A two-dimensional exciton on an ionized donor in a trap: bounding the mean square distance of particle 1 from particle 3 from both sides by a moment bootstrap

Particles 1 and 2 move in the xy plane with masses 1 and 1 and charges −1 and 1, around a fixed particle 3 of charge 1. The distances of 1 and 2 from 3 are a and b, and from each other u. Throughout, ∇² stands for Σ∇ᵢ²/mᵢ and ∇f·∇g for Σ∇ᵢf·∇ᵢg/mᵢ, summed over the moving particles. Harmonic traps of frequencies 4 and 1 pull 1 and 2 towards 3. E is the ground-state energy. In units with ħ = 1, in which the Coulomb energy of unit charges at unit distance is 1,
  H = −∇²/2 + V, with V = −1/a + 1/b − 1/u + 8a² + b²/2.
Take it as known from a trial state that E ≤ 0.5323. The trial state's other means are not bounds, however. The task is to bound the mean square distance of particle 1 from particle 3 in the exact state, without a basis set.

The configurations are |a − b| ≤ u ≤ a + b. The cosines of the triangle's angles at 1, 2 and 3 are c₁ = (a² + u² − b²)/(2au), c₂ = (b² + u² − a²)/(2bu) and c = (a² + b² − u²)/(2ab). The lowest state is unique and has no nodes, so it is a function of a, b and u. With Δ = ∇²,
  |∇a|² = 1, |∇b|² = 1, |∇u|² = 2, ∇a·∇b = 0, ∇a·∇u = c₁, ∇b·∇u = c₂, Δa = 1/a, Δb = 1/b, Δu = 2/u.
The quantity to bound is the mean of O = a². In the trial state, which comes from a large variational calculation, this mean is about 0.147 (computed).

Let ψ be the lowest state, ⟨X⟩ the mean of X with weight |ψ|², and g = ∇ ln ψ. For any function f, ⟨f(H − E)⟩ = 0, which after integrating by parts reads
  ⟨f|g|²/2 + f(V − E) − Δf/4⟩ = 0.
For any vector field Y, integrating by parts gives
  ⟨Y·g + div Y/2⟩ = 0,
where div(h∇v) = ∇h·∇v + hΔv. Here Y and ∇f must stay bounded near the charges, have no jumps, and grow at most like a power, so that no boundary term is left. The bootstrap keeps a few of these identities, forgets that they come from a wave function, and allows any probability distribution of the configuration and of g that satisfies them. The bound is the most extreme mean of any allowed distribution. An identity that this distribution already satisfies can't improve it alone. One that it violates may not either, if other distributions tie with it. To prove a bound, add the identities with multipliers, so that f and Y become sums, and κ multiplies the virial theorem, ⟨|g|²/2 − V′/2⟩ = 0, where V′ is the derivative of V with respect to a dilation, which multiplies each term by its degree in length. Completing the square in g gives
  ⟨f(V − E) − κV′/2 − Δf/4 + div Y/2 − |Y|²/(2(f + κ))⟩ ≤ 0, provided that f ≥ 0 and f + κ ≥ 0.
As f ≥ 0, this stays true with E raised to 0.5323. Call the function in these brackets U. Then if O + U ≥ C everywhere, ⟨O⟩ ≥ C, and if O − U ≤ C everywhere, ⟨O⟩ ≤ C. “Proved” means that this was verified rigorously for all configurations by Bernstein subdivision. Proved bounds are rounded outwards. Limits are for ε → 0⁺, and a vanishing probability can still add to a mean that is large there. The distributions are rounded, so they meet even the kept identities only to within about 3% of their terms.

Each round scans a list of 26 simple identities for single additions, taking each f with its matching Y. It also looks for groups, by adding all the identities up to some degree and, if they gain, dropping the least useful in turn. It sets aside additions that gain too little, are numerically doubtful, or would bring more than 8 new identities or 18 in all. Of the rest it keeps the one with the largest estimate of ln(old gap/new gap)/(n + 1), even if another has a better bound. Here n is the number of identities added, and the gap is to the trial state's mean of O. Any other additions shown are picked afterwards, and only if their bounds are worse and don't nearly tie. The tests on the distributions also come afterwards, and play no part in the choice.

First the lower bound. Start with (1), (2), (3) and (4):
  (1) f = 1: ⟨|g|²⟩/2 − ⟨1/a⟩ + ⟨1/b⟩ − ⟨1/u⟩ + 8⟨a²⟩ + ⟨b²⟩/2 − E = 0.
  (2) Y = ∇a: ⟨∇a·g⟩ + ⟨1/a⟩/2 = 0.
  (3) Y = ∇b: ⟨∇b·g⟩ + ⟨1/b⟩/2 = 0.
  (4) Y = ∇u: ⟨∇u·g⟩ + ⟨1/u⟩ = 0.
With f = 0.0009 and Y = 0.004∇a + 0.0009∇u, ⟨O⟩ ≥ 0.007 is proved.

Round 1. Some of the candidate identities:
  (5) f = u: ⟨u|g|²⟩/2 − ⟨1/u⟩/2 − 1 − ⟨u/a⟩ + ⟨u/b⟩ + 8⟨a²u⟩ + ⟨b²u⟩/2 − E⟨u⟩ = 0.
  (6) Y = u∇a: ⟨u∇a·g⟩ + ⟨u/a⟩/2 + ⟨c₁⟩/2 = 0.
  (7) Y = u∇u: ⟨u∇u·g⟩ + 2 = 0.
  (8) Y = a∇a: ⟨a∇a·g⟩ + 1 = 0.
  (9) The virial theorem, from ⟨[H, G]⟩ = 0 for the generator G of dilations: ⟨|g|²⟩/2 − ⟨1/a⟩/2 + ⟨1/b⟩/2 − ⟨1/u⟩/2 − 8⟨a²⟩ − ⟨b²⟩/2 = 0.
  (10) Y = b∇u: ⟨b∇u·g⟩ + ⟨b/u⟩ + ⟨c₂⟩/2 = 0.
Adding identities to those kept so far would give (computed):
  (5), (6), (7), (8) and (9): ⟨O⟩ ≥ 0.079
  (10): no gain (meaning under about 1% of what is left to gain)
  (9): ⟨O⟩ ≥ 0.012
Keep (5), (6), (7), (8) and (9). Leaving one of them out would give, for example (computed):
  (5), (6), (7) and (8) alone: ⟨O⟩ ≥ 0.045
  (5), (6), (7) and (9) alone: ⟨O⟩ ≥ 0.024
With f = 0.001 + 0.005u, Y = (0.016 + 0.14a + 0.01u)∇a + 0.004∇b + (0.012 − 0.004u)∇u and κ = 0.014, ⟨O⟩ ≥ 0.077 is proved.

Round 2. Some of the candidate identities:
  (11) Y = b∇b: ⟨b∇b·g⟩ + 1 = 0.
  (12) Y = u∇b: ⟨u∇b·g⟩ + ⟨u/b⟩/2 + ⟨c₂⟩/2 = 0.
  (13) Y = au∇a: ⟨au∇a·g⟩ + ⟨u⟩ + ⟨ac₁⟩/2 = 0.
  (14) Y = a∇b: ⟨a∇b·g⟩ + ⟨a/b⟩/2 = 0.
  (15) Y = b∇a: ⟨b∇a·g⟩ + ⟨b/a⟩/2 = 0.
  (16) Y = u²∇b: ⟨u²∇b·g⟩ + ⟨u²/b⟩/2 + ⟨uc₂⟩ = 0.
Adding identities to those kept so far would give (computed):
  (11): ⟨O⟩ ≥ 0.081
  (14): ⟨O⟩ ≥ 0.081
  (15): ⟨O⟩ ≥ 0.083
  (11), (12), (13) and (16): ⟨O⟩ ≥ 0.113
Keep (11), (12), (13) and (16). Leaving one of them out would give, for example (computed):
  (11), (12) and (13) alone: ⟨O⟩ ≥ 0.102
  (11), (12) and (16) alone: ⟨O⟩ ≥ 0.089
With f = 0.0335u, Y = (0.03 + 0.15a + 0.067u + 0.09au)∇a + (−0.019 + 0.06b − 0.053u + 0.03u²)∇b + (0.032 − 0.0054u)∇u and κ = 0.03, ⟨O⟩ ≥ 0.111 is proved.

Round 3. Some of the candidate identities:
  (17) f = ab: ⟨ab|g|²⟩/2 − ⟨a/b⟩/4 − ⟨b/a⟩/4 + ⟨a⟩ − ⟨ab/u⟩ − ⟨b⟩ + 8⟨a³b⟩ + ⟨ab³⟩/2 − E⟨ab⟩ = 0.
  (18) Y = ab∇u: ⟨ab∇u·g⟩ + ⟨ab/u⟩ + ⟨ac₂⟩/2 + ⟨bc₁⟩/2 = 0.
  (19) Y = a²∇a: ⟨a²∇a·g⟩ + 3⟨a⟩/2 = 0.
  (20) Y = au∇u: ⟨au∇u·g⟩ + 2⟨a⟩ + ⟨uc₁⟩/2 = 0.
  (21) f = au: ⟨au|g|²⟩/2 − ⟨a/u⟩/2 − ⟨u/a⟩/4 − ⟨a⟩ + ⟨au/b⟩ − ⟨u⟩ − ⟨c₁⟩/2 + 8⟨a³u⟩ + ⟨ab²u⟩/2 − E⟨au⟩ = 0.
  (22) Y = au∇b: ⟨au∇b·g⟩ + ⟨au/b⟩/2 + ⟨ac₂⟩/2 = 0.
Adding identities to those kept so far would give (computed):
  (17), (18) and (19): ⟨O⟩ ≥ 0.121
  (20): ⟨O⟩ ≥ 0.114
  (10): no gain
  (20), (21) and (22): ⟨O⟩ ≥ 0.115
  (15): ⟨O⟩ ≥ 0.114
Keep (17), (18) and (19). Leaving one of them out would give, for example (computed):
  (17) and (18) alone: no gain
With f = 0.0004 + 0.047u + 0.004ab, Y = (0.035 + 0.14a + 0.096u + 0.06a² + 0.12au)∇a + (−0.027 + 0.1b − 0.09u + 0.043u²)∇b + (0.041 − 0.005u + 0.005ab)∇u and κ = 0.034, ⟨O⟩ ≥ 0.119 is proved.
One more round was tried, but did not end in a better proved bound.

Now the upper bound. Start with (1), (2), (3) and (4).
With f = 0.125 and Y = 0.25∇a + 0.125∇u, ⟨O⟩ ≤ 0.51 is proved.
The allowed distribution with the largest ⟨O⟩ is about this one (computed), which no wave function has:
  probability 0.75 at a = 0.4, b = 1, u = 1.4 (in line on opposite sides of 3), with g = −2∇a − ∇u
  probability 0.25 at a = 1.102, b = 1, u = 0.102 (in line on the same side of 3), with g = −2∇a − ∇u
  probability 3.9ε at a = ε, b = 1 + ε, u = 1 (particle 1 at 3, in line on the same side of 3), with g = −2∇a − ∇u
  probability ε at a = 1, b = 1 + ε, u = ε (particles 1 and 2 together), with g = −2∇a − ∇u
  probability 0.084ε² at a = 1/ε + ε, b = ε, u = 1/ε (particle 2 at 3, particle 1 far away, in line on the same side of 3), with g = −2∇a − ∇u

Round 1. Some of the candidate identities, tested on this distribution with E = 0.5323:
  (23) f = a²: ⟨a²|g|²⟩/2 − 1 + ⟨a²/b⟩ − ⟨a²/u⟩ − ⟨a⟩ + 8⟨a⁴⟩ + ⟨a²b²⟩/2 − E⟨a²⟩ = 0.
    Here the left side tends to +∞.
  (19) as above.
    Here the left side is −1.52 + 0.86 ≈ −0.66.
  (24) Y = a²∇u: ⟨a²∇u·g⟩ + ⟨a²/u⟩ + ⟨ac₁⟩ = 0.
    Here the left side is −2.03 + 4.06 + 0.58 ≈ 2.61.
  (25) f = a: ⟨a|g|²⟩/2 − ⟨1/a⟩/4 − 1 + ⟨a/b⟩ − ⟨a/u⟩ + 8⟨a³⟩ + ⟨ab²⟩/2 − E⟨a⟩ = 0.
    Here the left side tends to +∞.
  (8) as above.
    Here the left side is −1.73 + 1.00 ≈ −0.73.
  (14) as above.
    Here the left side is −0.025 + 0.330 ≈ 0.305.
  (26) Y = a∇u: ⟨a∇u·g⟩ + ⟨a/u⟩ + ⟨c₁⟩/2 = 0.
    Here the left side is −2.30 + 3.92 + 0.50 ≈ 2.12.
  (27) Y = a²∇b: ⟨a²∇b·g⟩ + ⟨a²/b⟩/2 = 0.
    Here the left side tends to +∞.
  (10) as above.
    Here the left side is −4.00 + 3.99 + 0.25 ≈ 0.24.
Adding identities to those kept so far would give (computed):
  (8), (14), (25) and (26): ⟨O⟩ ≤ 0.308
  (19), (23), (24) and (27): ⟨O⟩ ≤ 0.255
  (10): no gain
  (14): ⟨O⟩ ≤ 0.498
Keep (19), (23), (24) and (27). Leaving one of them out would give, for example (computed):
  (19), (23) and (24) alone: ⟨O⟩ ≤ 0.261
  (23), (24) and (27) alone: ⟨O⟩ ≤ 0.354
With f = 0.00007 + 0.27a² and Y = (0.0005 + 0.56a²)∇a − 0.07a²∇b + (0.0008 + 0.27a²)∇u, ⟨O⟩ ≤ 0.258 is proved.

Round 2. Adding identities to those kept so far would give (computed):
  (9): ⟨O⟩ ≤ 0.254
  (5), (6), (7) and (12): ⟨O⟩ ≤ 0.247
  (26): ⟨O⟩ ≤ 0.254
  (8): ⟨O⟩ ≤ 0.238
  (7): ⟨O⟩ ≤ 0.253
Keep (8). With f = 0.0083 + 0.17a² and Y = (0.04 − 0.2a + 0.57a²)∇a + (−0.006 − 0.02a²)∇b + (0.009 + 0.17a²)∇u, ⟨O⟩ ≤ 0.241 is proved.

Round 3. Adding identities to those kept so far would give (computed):
  (9): ⟨O⟩ ≤ 0.231
  (10): no gain
  (14), (25) and (26): ⟨O⟩ ≤ 0.234
  (7), (9) and (11): ⟨O⟩ ≤ 0.217
  (14): no gain
Keep (7), (9) and (11). Leaving one of them out would give, for example (computed):
  (7) and (9) alone: ⟨O⟩ ≤ 0.223
  (7) and (11) alone: ⟨O⟩ ≤ 0.225
With f = 0.0164 + 0.145a², Y = (0.04 − 0.14a + 0.45a²)∇a + (−0.015 + 0.02b + 0.008a²)∇b + (0.013 − 0.01u + 0.15a²)∇u and κ = −0.007, ⟨O⟩ ≤ 0.22 is proved.

Round 4. Some of the candidate identities:
  (28) f = b: ⟨b|g|²⟩/2 − ⟨1/b⟩/4 + 1 − ⟨b/a⟩ − ⟨b/u⟩ + 8⟨a²b⟩ + ⟨b³⟩/2 − E⟨b⟩ = 0.
  (29) Y = u²∇u: ⟨u²∇u·g⟩ + 3⟨u⟩ = 0.
Adding identities to those kept so far would give (computed):
  (14): no gain
  (5), (6) and (12): ⟨O⟩ ≤ 0.209
  (6), (10), (12), (28) and (29): ⟨O⟩ ≤ 0.193
Keep (6), (10), (12), (28) and (29). Leaving one of them out would give, for example (computed):
  (6), (12), (28) and (29) alone: ⟨O⟩ ≤ 0.201
  (6), (10), (12) and (28) alone: ⟨O⟩ ≤ 0.202
With f = 0.0514 + 0.022b + 0.05a², Y = (0.079 − 0.04a + 0.048u + 0.16a²)∇a + (−0.037 + 0.13b − 0.04u + 0.035a²)∇b + (0.039 + 0.03b − 0.063u + 0.05a² + 0.014u²)∇u and κ = −0.025, ⟨O⟩ ≤ 0.195 is proved.

Together, 0.119 ≤ ⟨O⟩ ≤ 0.195.